An off-centre donor in a flat parabolic dot

The confinement has ω_x = 0.5 and ω_y = 0.5. In effective atomic units and without spin, H = ½p² + 0.125(x − 0.5)² + 0.125y² − 1/r. Enclose E, the lowest level with even parity under y → −y, in the 2D continuum.

Bounds, including intermediate ones, are rounded outwards (lower ones down, upper ones up), and each ε up to which W ≥ 0 is proved is rounded down. Gaps and percentages come from the printed numbers.

Expanded, H = H₀ − 1/r with H₀ = ½p² + 0.125r² − 0.125x + 0.03125. Its normal modes have Ω = 0.5 along x; Ω = 0.5 along y. So its spectrum in the sector starts at E₀ = 0.5.

Dropping the harmonic terms leaves the Coulomb level n = 1/2, so E ≥ −2. Giving 0.49p² to the attraction puts its level n = 1/2 at −2/0.98. Then H₀ − 0.49p² starts at 0.5·√0.02 ≥ 0.070. Together, E ≥ −1.971. From above, the trial function e^(−λr) with n, abs(m) = 1/2, 0 has ⟨H⟩ = 0.5λ² − 2λ + 0.03125 + 0.1875/λ², and λ = 2 gives E ≤ −1.921.

To prove E ≥ ε, show that H − ε has no negative eigenvalue. For a share t of the kinetic energy, write H − ε = [t(p² + λ²)/2 − 1/r] + W. The bracket is diagonal in the Sturmians, which are Coulomb functions with the common exponent λ and ⟨1/r⟩ = 1. Its entries are tλn − 1, with n = radial nodes + |m| + ½, so only the first few are negative. If W ≥ 0, then W ≥ WP(PWP)⁻¹PW for any projector P (Aronszajn), and with P on a few Sturmians that leaves a finite matrix. For one function φ, with w = ⟨s, Wφ⟩ on each Sturmian s, the determinant changes sign, so that one negative eigenvalue is lifted, if ⟨φ, Wφ⟩ + Σw²/(tλn − 1) < 0. Sturmians left out of a table have w = 0.

Take t = 0.87, λ = 2.2 and ε = −1.926. Then H₀ − 0.435p² starts at 0.5·√0.13 ≥ 0.18027. That is at least ε + tλ²/2 = 0.1794, so W ≥ 0. For the single Sturmian φ with n, abs(m) = 1/2, 0,
  Wφ = [0.143/r − 0.46275 + 0.125r² − 0.125x]φ.
The table has each operator's element between s and φ at λ = 1. By scaling, w is their sum with the weights −0.46275/2.2 ≈ −0.21034, 0.125/2.2³ ≈ 0.011739 and −0.125/2.2² ≈ −0.025826, plus 0.143 for s = φ.
s (n, abs(m)) | overlap | r² | x | w | tλn − 1 | w²/(tλn − 1)
1/2, 0 | 1/2 | 3/4 | 0 | 0.04663 | −0.043 | −0.05057
3/2, 0 | −1/2 | −9/4 | 0 | 0.07876 | 1.871 | 0.003315
3/2, 1 | 0 | 0 | 3/4 | −0.01937 | 1.871 | 2.0e-4
5/2, 0 | 0 | 9/4 | 0 | 0.02641 | 3.785 | 1.8e-4
5/2, 1 | 0 | 0 | −√3/4 | 0.01118 | 3.785 | 3.3e-5
7/2, 0 | 0 | −3/4 | 0 | −0.008804 | 5.699 | 1.4e-5
The last column and ⟨φ, Wφ⟩ = 0.04663 add up to −2.0e-4 < 0. That lifts the bracket's only negative entry, so E ≥ −1.926.

Now P takes all Sturmians with n ≤ N. The upper bound is Rayleigh–Ritz's in the same shells, with its own λ, and both are checked in interval arithmetic.
N | functions | λ | t | lower | upper | gap/binding | seconds, given λ
1/2 | 1 | 2.1 | 0.932 | −1.92509 | −1.9218 | 0.0014 | 0.03
3/2 | 3 | 1.8 | 0.99997 | −1.924989 | −1.92486 | 5.3e-5 | 0.03
5/2 | 6 | 2.1 | 0.932 | −1.9249669 | −1.924934 | 1.4e-5 | 0.03
9/2 | 15 | 2.1 | 0.93 | −1.92496393 | −1.92496356 | 1.5e-7 | 0.03
The binding energy obeys 2.42496356 ≤ E₀ − E ≤ 2.42496393, and relative gaps use its lower end. The earlier lower bounds fall short of the best upper one by 3.1% (free atom), 1.9% (shared kinetic energy) and 0.043% (one-function projection).

Perturbation theory from −2 adds 5/64 at first order, and −0.002426 (|m| = 0) and −0.001282 (|m| = 1) at second order. Its total, −1.925583, is below the best lower bound by 0.026% of the binding energy.

At N = 5/2 and λ = 2.1, a small t leaves more Sturmians with tλn < 1, and a large t makes W ≥ 0 fail sooner:
t | 1/(tλ) | W ≥ 0 is proved up to ε = | lower
0.09 | 5.29 | 0.278 | none found
0.2 | 2.38 | 0.006 | −1.92563
0.5 | 0.952 | −0.749 | −1.925041
0.932 | 0.511 | −1.9247 | −1.9249669
0.96 | 0.496 | −2.0168 | −2.0169

The best Ritz function's moments (uncertified), with the first trial's in brackets, are ⟨1/r⟩ ≈ 4.08 (4.00), ⟨x²⟩ ≈ 0.173 (0.188), ⟨y²⟩ ≈ 0.173 (0.188) and ⟨x⟩ ≈ 0.0169 (0). The weights of abs(m) = 0, 1 and 2 are 0.99955, 4.4e-4 and 2.8e-7.

Varying the offset, which leaves E₀ the same:
offset | binding at least | at most
0.05 | 2.4548 | 2.4549
0.3 | 2.4442 | 2.4443
0.5 | 2.4249 | 2.4250
0.65 | 2.4040 | 2.4042

The sector's lowest level of H + gx is concave in g, and its slope is the mean ⟨x⟩. So the chords between lower bounds at ±g and E ≤ −1.92496356 enclose that mean.
g | lower at g | lower at −g | mean ≥ | ≤
0.04 | −1.92439666 | −1.92574937 | 0.0141 | 0.0197
0.004 | −1.92489742 | −1.92503263 | 0.01653 | 0.01727
0.0004 | −1.92495718 | −1.92497070 | 0.0159 | 0.0179